Relaxation rate of a kinetically constrained spin chain

In equilibrium the sites of an infinite chain independently hold 0 or 1, with probabilities 1/4 and 3/4. Site i is redrawn at rate 1 in the surroundings 0·01, 0·11, 1·01, 1·10, 1·11 and at rate 2 in the surroundings 0·10 (the dot is site i), and is frozen otherwise. Bound the generator's gap Δ.

All bounds are rounded outwards (lower ones down, upper ones up). The percentage width comes from the printed bounds, as does the percentage after “at least”, which is rounded down.

Minus the generator is H = Σhᵢ, where hᵢ = g(1 − average over site i), and the rate g depends on the context, which is written with a dot for that site. A site with 11 on its right is always mobile, so that string can spread to free any site, and only constants are invariant.

On 2 free sites (in parentheses) between fixed ones, the nonzero blocks of H are
0(00,01,10,11)01: [[3,−3,0,0], [−1,7,0,−6], [0,0,3,−3], [0,−2,−1,3]]/4, characteristic polynomial x(x − 1)(2x² − 6x + 3), eigenvalues 0, (3 − √3)/2, 1, (3 + √3)/2
0(00,01,10,11)10 (and 1 more with this spectrum): [[9,−6,−3,0], [−2,5,0,−3], [−1,0,4,−3], [0,−1,−1,2]]/4, characteristic polynomial x(x − 1)(4x² − 16x + 13), eigenvalues 0, 1, (4 − √3)/2, (4 + √3)/2
0(00,01,10,11)11 (and 1 more with this spectrum): [[6,−3,−3,0], [−1,4,0,−3], [−1,0,4,−3], [0,−1,−1,2]]/4, eigenvalues 0, 1 (×2), 2
0(01,11)00: [[3,−3], [−1,1]]/2, eigenvalues 0, 2
1(00,01,10,11)01: [[3,−3,0,0], [−1,4,0,−3], [0,0,3,−3], [0,−1,−1,2]]/4, eigenvalues 0, 1/2, 1, 3/2
1(01,11)00: [[3,−3], [−1,1]]/4, eigenvalues 0, 1

On 3 free sites, the slowest blocks of H are
0(000,001,010,011,100,101,110,111)01: [[3,−3,0,0,0,0,0,0], [−1,10,0,−6,0,−3,0,0], [0,0,9,−3,0,0,−6,0], [0,−2,−1,6,0,0,0,−3], [0,0,0,0,3,−3,0,0], [0,−1,0,0,−1,5,0,−3], [0,0,−2,0,0,0,5,−3], [0,0,0,−1,0,−1,−1,3]]/4, characteristic polynomial x(x − 1)(256x⁶ − 2560x⁵ + 9856x⁴ − 18528x³ + 17850x² − 8334x + 1485), eigenvalues 0, 0.530, 0.619, 1, 1.23, …
1(000,001,010,011,100,101,110,111)01: [[3,−3,0,0,0,0,0,0], [−1,10,0,−6,0,−3,0,0], [0,0,6,−3,0,0,−3,0], [0,−2,−1,6,0,0,0,−3], [0,0,0,0,3,−3,0,0], [0,−1,0,0,−1,5,0,−3], [0,0,−1,0,0,0,4,−3], [0,0,0,−1,0,−1,−1,3]]/4, characteristic polynomial x(x − 1)(256x⁶ − 2304x⁵ + 8000x⁴ − 13728x³ + 12255x² − 5391x + 918), eigenvalues 0, 0.530, 0.615, 1, 1.10, …

A short certificate, checked exactly, is M = 0.45{h₁,h₂} + 0.55{h₂,h₃} + {h₁,h₃} + ΣᵢΣ_P aᵢ(P) g(P) Pᵢ ≥ 0, where h = Σg(P) P, with one projector P for each context:
context | g | a₁, a₂, a₃ | g − Σa
0·01 | 1 | 0.35, −0.26, 0.44 | 0.47
0·10 | 2 | 0.65, 0.52, 0.36 | 0.47
0·11 | 1 | 0.31, 0, 0.22 | 0.47
1·01 | 1 | 0.57, −0.25, 0.21 | 0.47
1·10 | 1 | 0.01, 0.45, 0.07 | 0.47
1·11 | 1 | 0.15, 0.4, −0.02 | 0.47
The anticommutators have total weight 1 at each distance up to 2, as in H², and farther terms commute and have products ≥ 0. So the translates of M add up to at most H² − 0.47H, and Δ ≥ 0.47.

Upper bounds. A test function Σₓe^(ikx)uₓ gives Δ ≤ f/S, its Dirichlet form over its variance, per site. Below, [w] is 1 where the string w occurs and 0 elsewhere. For u = [0] at k = 0, f sums probability × rate × |change|² over one direction of each move that contributes: (1→0)01 9/64 × 1/4 × 1; 0(1→0)10 9/256 × 1/2 × 1; 0(1→0)11 27/256 × 1/4 × 1; 1(1→0)1 27/64 × 1/4 × 1. S is the Fourier sum of the covariances at all distances, and both come from unrounded values. The best few distinct bounds from each length of string, with k the best multiple of π/2 or π/3 for each u:
u | mean | covariance at distance 0, 1, … | k | S | f | Δ ≤
[0] | 1/4 | 3/16 | 0 | 3/16 | 189/1024 | 63/64
[10] | 3/16 | 39/256, −9/256 | π | 57/256 | 225/1024 | 75/76
[11] | 9/16 | 63/256, 27/256 | 0 | 117/256 | 63/128 | 14/13
[000] | 1/64 | 63/4096, 15/4096, 3/4096 | 0 | 99/4096 | 27/1024 | 12/11
[101] | 9/64 | 495/4096, −81/4096, 27/4096 | π | 711/4096 | 99/512 | 88/79
[0000] | 1/256 | 255/65536, 63/65536, 15/65536, 3/65536 | 0 | 417/65536 | 27/4096 | 144/139
[00000] | 1/1024 | 0.000976, 0.000243, 0.0000601, 0.0000143, … | 0 | 1695/1048576 | 27/16384 | 576/565
[000000] | 1/4096 | 0.000244, 0.0000610, 0.0000152, 3.76×10⁻⁶, … | 0 | 6813/16777216 | 27/65536 | 768/757
Optimizing u on 2, 3, 7, 9 sites (2, 4, 64, 256 parameters, 0.5 s) gives Δ ≤ 0.941, 0.852, 0.729, 0.706 at k = π.

Lower bounds. Let εₘ be the least nonzero level of m consecutive terms with the worst fixed boundary. Terms more than 2 apart commute, so their products are ≥ 0, and ‖h‖ ≤ 2. Squaring the block and adding its translates, as Knabe did, then gives Δ ≥ (mεₘ − 2² × 2)/(m − 2), which no length below makes positive. More flexibly, a semidefinite program makes Σᵢⱼhᵢhⱼ/(m − |i − j|) − γΣhᵢ/m + Y⊗1 − 1⊗Y ≥ 0 on the block, where Y acts on the excited states of m − 1 terms, within each class of strings that they connect. Over all translates Y cancels and only distant products are missing, so H² ≥ γH and Δ ≥ γ.
m | largest matrix | εₘ ≥ | that boundary | unknowns in Y | γ | seconds
3 | 8 | 0.5295 | 1…01 | 38 | 0.529 | 0.06
4 | 16 | 0.5295 | 1…01 | 182 | 0.621 | 0.1
5 | 32 | 0.5295 | 0…01 | 790 | 0.640 | 0.4
6 | 64 | 0.5295 | 0…01 | 3286 | 0.643 | 11
7 | 128 | 0.5295 | 0…01 | – | not run | 0.1
8 | 256 | 0.5295 | 0…01 | – | not run | 0.4

What mattered at m = 5. Each version of that inequality is limited by a worst block state (uncertified), whose products at distance 0, 1, … add up to about the best γ, in units of its energy. With Y = 0 it has 9, 8, 18, 11, 54% of its energy on successive terms, whereas Y forces equal shares.
version | % of its energy in the leading contexts | products by distance | γ
Y = 0 | 0·01: 70, 0·10: 12, 1·01: 7, 0·11: 5, the rest: 6 | 1.120, −0.155, −0.674, 0.020, 0.003 | 0.314
no products beyond distance 2 | 0·01: 62, 0·11: 24, 0·10: 12, 1·01: 1, the rest: 1 | 1.122, 0.161, −0.695 | 0.587
full | 0·01: 64, 0·11: 23, 0·10: 12, the rest: 1 | 1.118, 0.180, −0.683, 0.017, 0.009 | 0.640

So 0.643 ≤ Δ ≤ 0.706, a width of 8.9% of the upper bound. The level ε₈ ≤ 0.5296, with ≈0, ≈0, ≈0, ≈0, ≈0, 4, 40, 56% of its energy on successive terms (averaged over its degenerate states), lies at least 17% below Δ: the ends put it inside the bulk gap.